A one-electron molecule with light nuclei, L = 1 with even parity: a moment bootstrap for the energy, and which identities to add

Particles 1, 2 and 3 move with masses 40, 40 and 1 and charges 1, 1 and −1, and their centre of mass is at rest. The distances of 1 and 2 from 3 are a and b, and from each other u. Throughout, ∇² stands for Σ∇ᵢ²/mᵢ and ∇f·∇g for Σ∇ᵢf·∇ᵢg/mᵢ, summed over the moving particles. E is the lowest level with orbital angular momentum 1 and even parity. In units with ħ = 1, in which the Coulomb energy of unit charges at unit distance is 1,
  H = −∇²/2 + V, with V = −1/a − 1/b + 1/u.
A large variational calculation gives E ≈ −0.1276 (computed), and the continuum for this symmetry starts at −5/41 (the symmetry rules out s orbitals). The task is to prove a lower bound without a basis set.

The configurations are |a − b| ≤ u ≤ a + b. The cosines of the triangle's angles at 1, 2 and 3 are c₁ = (a² + u² − b²)/(2au), c₂ = (b² + u² − a²)/(2bu) and c = (a² + b² − u²)/(2ab). The Cartesian coordinates x₁, y₁, x₂, y₂ are measured from 3. The lowest state with angular momentum 0 about the z axis is unique and has no nodes beyond those that its symmetry forces, so it is χ times a function of a, b and u that is symmetric in a and b, where χ = x₁y₂ − y₁x₂. As ∇²χ = 0, ∇²(χf) = χΔf, where Δf = ∇²f + 2∇χ·∇f/χ. Then
  |∇a|² = 41/40, |∇b|² = 41/40, |∇u|² = 1/20, ∇a·∇b = c, ∇a·∇u = c₁/40, ∇b·∇u = c₂/40, Δa = 41/(10a), Δb = 41/(10b), Δu = 1/(5u).

Let ψ be the lowest state, ⟨X⟩ the mean of X with weight |ψ|², and g = ∇ ln(ψ/χ). For any function f, ⟨f(H − E)⟩ = 0, which after integrating by parts reads
  ⟨f|g|²/2 + f(V − E) − Δf/4⟩ = 0.
For any vector field Y, integrating by parts gives
  ⟨Y·g + div Y/2⟩ = 0,
where div includes the weight |χ|², so that div(h∇v) = ∇h·∇v + hΔv. Here Y and ∇f must stay bounded near the charges, have no jumps, and grow at most like a power, so that no boundary term is left. The bootstrap keeps a few of these identities, forgets that they come from a wave function, and allows any probability distribution of the configuration and of g that satisfies them. The bound is the lowest energy of any allowed distribution. An identity that this distribution already satisfies can't improve it alone. One that it violates may not either, if other distributions tie with it. To prove a bound, add the identities with multipliers, so that f and Y become sums, and κ multiplies the virial theorem, ⟨|g|²/2 − V′/2⟩ = 0, where V′ is the derivative of V with respect to a dilation, which multiplies each term by its degree in length. Completing the square in g gives
  ⟨f(V − E) − κV′/2 − Δf/4 + div Y/2 − |Y|²/(2(f + κ))⟩ ≤ 0, provided that f ≥ 0 and f + κ ≥ 0.
So if the function in these brackets is nowhere negative with E₀ in place of E, then (E − E₀)⟨f⟩ ≥ 0, and E ≥ E₀. “Proved” means that this was verified rigorously for all configurations by Bernstein subdivision. Proved bounds are rounded down, and the gaps and their percentages come from the bounds and E as printed. Limits are for ε → 0⁺, and a vanishing probability can still add to a mean that is large there. The distributions are rounded, so they meet even the kept identities only to within about 3% of their terms.

Each round scans a list of 25 simple identities for single additions, taking each f with its matching Y. It also looks for groups, by adding all the identities up to some degree and, if they gain, dropping the least useful in turn. It sets aside additions that gain too little, are numerically doubtful, or would bring more than 8 new identities or 20 in all. Of the rest it keeps the one with the largest estimate of ln(old gap/new gap)/(n + 1), even if another has a better bound. Here n is the number of identities added, and the gap is to the computed E. Any other additions shown are picked afterwards, and only if their bounds are worse and don't nearly tie. The tests on the distributions also come afterwards, and play no part in the choice.

Start with (1) and (2):
  (1) f = 1: ⟨|g|²⟩/2 − ⟨1/a⟩ − ⟨1/b⟩ + ⟨1/u⟩ − E = 0.
  (2) Y = ∇a + ∇b: ⟨∇a·g⟩ + ⟨∇b·g⟩ + 41⟨1/a⟩/20 + 41⟨1/b⟩/20 = 0.
With f = 1 and Y = 0.49∇a + 0.49∇b, E ≥ −0.49 is proved, which leaves a gap of 0.36 to the computed E.
The allowed distribution with the lowest energy is about this one (computed), which no wave function has:
  probability 1 at a = 1/ε + 10, b = 10, u = 1/ε (particle 1 far away, in line on the same side of 3), with g = −0.49∇a − 0.49∇b
  probability 0.86ε at a = 10 + ε, b = ε, u = 10 (particle 2 at 3, in line on the same side of 3), with g = −0.49∇a − 0.49∇b

Round 1. Some of the candidate identities, tested on this distribution with E = −0.49:
  (3) The virial theorem, from ⟨[H, G]⟩ = 0 for the generator G of dilations: ⟨|g|²⟩/2 − ⟨1/a⟩/2 − ⟨1/b⟩/2 + ⟨1/u⟩/2 = 0.
    Here the left side is 0.486 + 0 − 0.480 + 0 ≈ 0.006.
  (4) f = a² + b²: ⟨(a² + b²)|g|²⟩/2 − 41/8 − ⟨a²/b⟩ + ⟨a²/u⟩ − ⟨a⟩ − ⟨b²/a⟩ + ⟨b²/u⟩ − ⟨b⟩ − E⟨a² + b²⟩ = 0.
    Here the left side tends to +∞.
  (5) Y = a²∇b + b²∇a: ⟨b²∇a·g⟩ + ⟨a²∇b·g⟩ + 41⟨a²/b⟩/20 + 41⟨b²/a⟩/20 + ⟨ac⟩ + ⟨bc⟩ = 0.
    Here the left side tends to −∞.
  (6) Y = a²∇a + b²∇b: ⟨a²∇a·g⟩ + ⟨b²∇b·g⟩ + 123⟨a⟩/40 + 123⟨b⟩/40 = 0.
    Here the left side tends to −∞.
  (7) Y = ∇u: ⟨∇u·g⟩ + ⟨1/u⟩/10 = 0.
    Here the left side is 0 + 0 ≈ 0.00.
  (8) f = u: ⟨u|g|²⟩/2 − ⟨1/u⟩/20 + 1 − ⟨u/a⟩ − ⟨u/b⟩ − E⟨u⟩ = 0.
    Here the left side tends to +∞.
  (9) Y = u∇a + u∇b: ⟨u∇a·g⟩ + ⟨u∇b·g⟩ + ⟨c₁ + c₂⟩/80 + 41⟨u/a⟩/20 + 41⟨u/b⟩/20 = 0.
    Here the left side tends to −∞.
  (10) f = u²: ⟨u²|g|²⟩/2 − 1/8 − ⟨u²/a⟩ − ⟨u²/b⟩ + ⟨u⟩ − E⟨u²⟩ = 0.
    Here the left side tends to +∞.
  (11) Y = u²∇a + u²∇b: ⟨u²∇a·g⟩ + ⟨u²∇b·g⟩ + 41⟨u²/a⟩/20 + 41⟨u²/b⟩/20 + ⟨u(c₁ + c₂)⟩/40 = 0.
    Here the left side tends to −∞.
Adding identities to those kept so far would give (computed):
  (3): no gain (meaning under about 1% of what is left to gain)
  (4), (5) and (6): E ≥ −0.15
  (7): no gain
  (8) and (9): no gain
  (10) and (11): no gain
Keep (4), (5) and (6). With f = 1 + 0.024a² + 0.024b² and Y = (0.51 + 0.013b²)∇a + (0.51 + 0.013a²)∇b, E ≥ −0.152 is proved, which leaves a gap of 0.024.
The allowed distribution with the lowest energy is about this one (computed), which no wave function has:
  probability 0.72 at a = 5, b = 5, u = 6.5 (81° apart as seen from 3), with g = −0.38∇a − 0.38∇b
  probability 0.28 at a = 6.3, b = 1.4, u = 4.9 (in line on the same side of 3), with g = −0.268∇a − 0.513∇b
  probability 11ε⁴ at a = 1/ε² + 1/ε, b = 1/ε, u = 1/ε² (both far away, in line on the same side of 3), with g = −0.542∇b
  probability 4.3ε⁴ at a = 1/ε² + 0.5/ε, b = 0.5/ε, u = 1/ε² + 1/ε (both far away, in line on opposite sides of 3), with g = −0.542∇b

Round 2. Some of the candidate identities, tested on this distribution with E = −0.152:
  (12) Y = u∇u: ⟨u∇u·g⟩ + 1/8 = 0.
    Here the left side is −0.049 + 0.125 ≈ 0.076.
  (8) as above.
    Here the left side is 1.22 − 0.008 + 1.00 − 1.15 − 1.92 + 0.92 ≈ 0.06.
  (13) Y = a∇b + b∇a: ⟨b∇a·g⟩ + ⟨a∇b·g⟩ + 41⟨a/b⟩/20 + 41⟨b/a⟩/20 + ⟨c⟩ = 0.
    Here the left side is −1.92 − 3.01 + 4.06 + 1.60 + 0.39 ≈ 1.12.
  (7) as above.
    Here the left side is −0.0072 + 0.0168 ≈ 0.0096.
Adding identities to those kept so far would give (computed):
  (12): E ≥ −0.1503
  (8) and (13): E ≥ −0.1352
  (7): E ≥ −0.1508
Keep (8) and (13). Leaving one of them out would give, for example (computed):
  (8) alone: E ≥ −0.1504
  (13) alone: E ≥ −0.1490
With f = 1 + 0.14u + 0.0246a² + 0.0246b² and Y = (0.5 + 0.07b + 0.0006a² + 0.012b²)∇a + (0.5 + 0.07a + 0.012a² + 0.0006b²)∇b, E ≥ −0.1354 is proved, which leaves a gap of 0.0078.
The allowed distribution with the lowest energy is about this one (computed), which no wave function has:
  probability 0.83 at a = 9.2, b = 4.3, u = 8.3 (64° apart as seen from 3), with g = −0.228∇a − 0.462∇b
  probability 0.17 at a = 7.65, b = 1.75, u = 9.4 (in line on opposite sides of 3), with g = −0.181∇a − 0.454∇b
  probability 4.5ε⁴ at a = 1/ε² + 1/ε, b = 1/ε, u = 1/ε² (both far away, in line on the same side of 3), with g = −0.024∇a − 0.488∇b
  probability 0.01ε² at a = ε + ε², b = ε², u = ε (both at 3, in line on the same side of 3), with g = −0.5∇a − 0.5∇b

Round 3. Some of the candidate identities, tested on this distribution with E = −0.1354:
  (7) as above.
    Here the left side is −0.0073 + 0.0118 ≈ 0.0045.
  (12) as above.
    Here the left side is −0.063 + 0.125 ≈ 0.062.
  (3) as above.
    Here the left side is 0.158 − 0.056 − 0.150 + 0.059 ≈ 0.011.
  (11) as above.
    Here the left side is −23.1 − 39.3 + 16.8 + 44.9 + 0.2 ≈ −0.5.
Adding identities to those kept so far would give (computed):
  (7): E ≥ −0.1349
  (3), (7) and (12): E ≥ −0.1324
  (11): no gain
Keep (3), (7) and (12). Leaving one of them out would give, for example (computed):
  (7) and (12) alone: E ≥ −0.1338
  (3) and (7) alone: E ≥ −0.1342
With f = 1 + 0.19u + 0.03485a² + 0.03485b², Y = (0.832 + 0.1b + 0.0007a² + 0.017b²)∇a + (0.832 + 0.1a + 0.017a² + 0.0007b²)∇b + (0.6u − 5.3)∇u and κ = 1.4, E ≥ −0.1326 is proved, which leaves a gap of 0.0050.

Round 4. Some of the candidate identities:
  (14) Y = au∇b + bu∇a: ⟨bu∇a·g⟩ + ⟨au∇b·g⟩ + 41⟨au/b⟩/20 + 41⟨bu/a⟩/20 + ⟨ac₂⟩/80 + ⟨bc₁⟩/80 + ⟨uc⟩ = 0.
  (15) Y = au∇a + bu∇b: ⟨au∇a·g⟩ + ⟨bu∇b·g⟩ + 41⟨u⟩/8 + ⟨ac₁⟩/80 + ⟨bc₂⟩/80 = 0.
  (16) f = ab: ⟨ab|g|²⟩/2 − 41⟨a/b⟩/40 − 41⟨b/a⟩/40 − ⟨a⟩ + ⟨ab/u⟩ − ⟨b⟩ − ⟨c⟩/2 − E⟨ab⟩ = 0.
  (17) Y = ab∇a + ab∇b: ⟨ab∇a·g⟩ + ⟨ab∇b·g⟩ + ⟨a(41 + 8c)⟩/16 + ⟨b(41 + 8c)⟩/16 = 0.
  (18) Y = a∇u + b∇u: ⟨(a + b)∇u·g⟩ + ⟨c₁ + c₂⟩/80 + ⟨a/u⟩/10 + ⟨b/u⟩/10 = 0.
  (19) Y = a∇a + b∇b: ⟨a∇a·g⟩ + ⟨b∇b·g⟩ + 41/8 = 0.
Adding identities to those kept so far would give (computed):
  (9), (10), (11), (14), (15), (16) and (17): E ≥ −0.1293
  (18): no gain
  (19): E ≥ −0.1320
Keep (9), (10), (11), (14), (15), (16) and (17). Leaving one of them out would give, for example (computed):
  (9), (10), (11), (14), (15) and (16) alone: E ≥ −0.1308
  (9), (10), (11), (14), (15) and (17) alone: E ≥ −0.1320
With f = 1 + 0.27u + 0.03141a² − 0.045ab + 0.03141b² + 0.02u², Y = (0.593 + 0.047b + 0.054u + 0.0065a² − 0.014ab − 0.01au + 0.0113b² + 0.011bu + 0.0034u²)∇a + (0.593 + 0.047a + 0.054u + 0.0113a² − 0.014ab + 0.011au + 0.0065b² − 0.01bu + 0.0034u²)∇b + (0.74u − 5.87)∇u and κ = 0.3, E ≥ −0.12937 is proved, which leaves a gap of 0.0018.
The allowed distribution with the lowest energy is about this one (computed), which no wave function has:
  probability 0.405 at a = 11, b = 3.7, u = 11.6 (90° apart as seen from 3), with g = −0.149∇a − 0.426∇b − 0.285∇u
  probability 0.36 at a = 7.5, b = 7.5, u = 7.4 (59° apart as seen from 3), with g = −0.334∇a − 0.334∇b + 0.073∇u
  probability 0.17 at a = 4.5, b = 4.5, u = 7.2 (106° apart as seen from 3), with g = −0.319∇a − 0.319∇b + 0.117∇u
  probability 0.043 at a = 20, b = 6, u = 14 (in line on the same side of 3), with g = −0.1∇a − 0.478∇b − 0.26∇u
  probability 0.016 at a = 7.48, b = 0.48, u = 7 (in line on the same side of 3), with g = −0.171∇a − 0.453∇b + 0.12∇u
  probability 0.006 at a = 3.8, b = 0.8, u = 3 (in line on the same side of 3), with g = −0.3∇a − 0.453∇b + 1.39∇u
  probability 0.44ε² at a = 1.03/ε, b = 0.03/ε, u = 1.06/ε (both far away, in line on opposite sides of 3), with g = 0.005∇a − 0.497∇b

Round 5. Some of the candidate identities, tested on this distribution with E = −0.12937:
  (20) Y = u²∇u: ⟨u²∇u·g⟩ + 3⟨u⟩/20 = 0.
    Here the left side is −1.33 + 1.40 ≈ 0.07.
  (21) Y = a²∇u + b²∇u: ⟨(a² + b²)∇u·g⟩ + ⟨a²/u⟩/10 + ⟨b²/u⟩/10 + ⟨ac₁⟩/40 + ⟨bc₂⟩/40 = 0.
    Here the left side is −1.44 + 0.88 + 0.38 + 0.18 + 0.05 ≈ 0.05.
  (22) Y = ab∇u: ⟨ab∇u·g⟩ + ⟨ab/u⟩/10 + ⟨ac₂⟩/80 + ⟨bc₁⟩/80 = 0.
    Here the left side is −0.482 + 0.502 + 0.029 + 0.045 ≈ 0.094.
  (23) f = a + b: ⟨(a + b)|g|²⟩/2 − 41⟨1/a⟩/40 − 41⟨1/b⟩/40 − 2 − ⟨a/b⟩ + ⟨a/u⟩ − ⟨b/a⟩ + ⟨b/u⟩ − E⟨a + b⟩ = 0.
    Here the left side is 1.91 − 0.13 − 0.25 − 2.00 − 2.16 + 0.94 − 0.68 + 0.62 + 1.83 ≈ 0.08.
  (19) as above.
    Here the left side is −2.87 − 2.38 + 5.13 ≈ −0.12.
Adding identities to those kept so far would give (computed):
  (20), (21) and (22): E ≥ −0.12893
  (20): no gain
  (19) and (23): E ≥ −0.12907
Keep (20), (21) and (22). Leaving one of them out would give, for example (computed):
  (20) and (21) alone: no gain
  (20) and (22) alone: E ≥ −0.12925
With f = 1 + 0.3u + 0.03286a² − 0.052ab + 0.03286b² + 0.034u², Y = (0.5751 + 0.041b + 0.074u + 0.00567a² − 0.017ab − 0.011au + 0.0133b² + 0.014bu + 0.0055u²)∇a + (0.5751 + 0.041a + 0.074u + 0.0133a² − 0.017ab + 0.014au + 0.00567b² − 0.011bu + 0.0055u²)∇b + (−4.4 + 0.23u − 0.03a² + 0.06ab − 0.03b² + 0.05u²)∇u and κ = 0.2, E ≥ −0.12897 is proved, which leaves a gap of 0.0014.

With 20 identities, the gap is 0.38% of the first one, and 24% of the binding energy.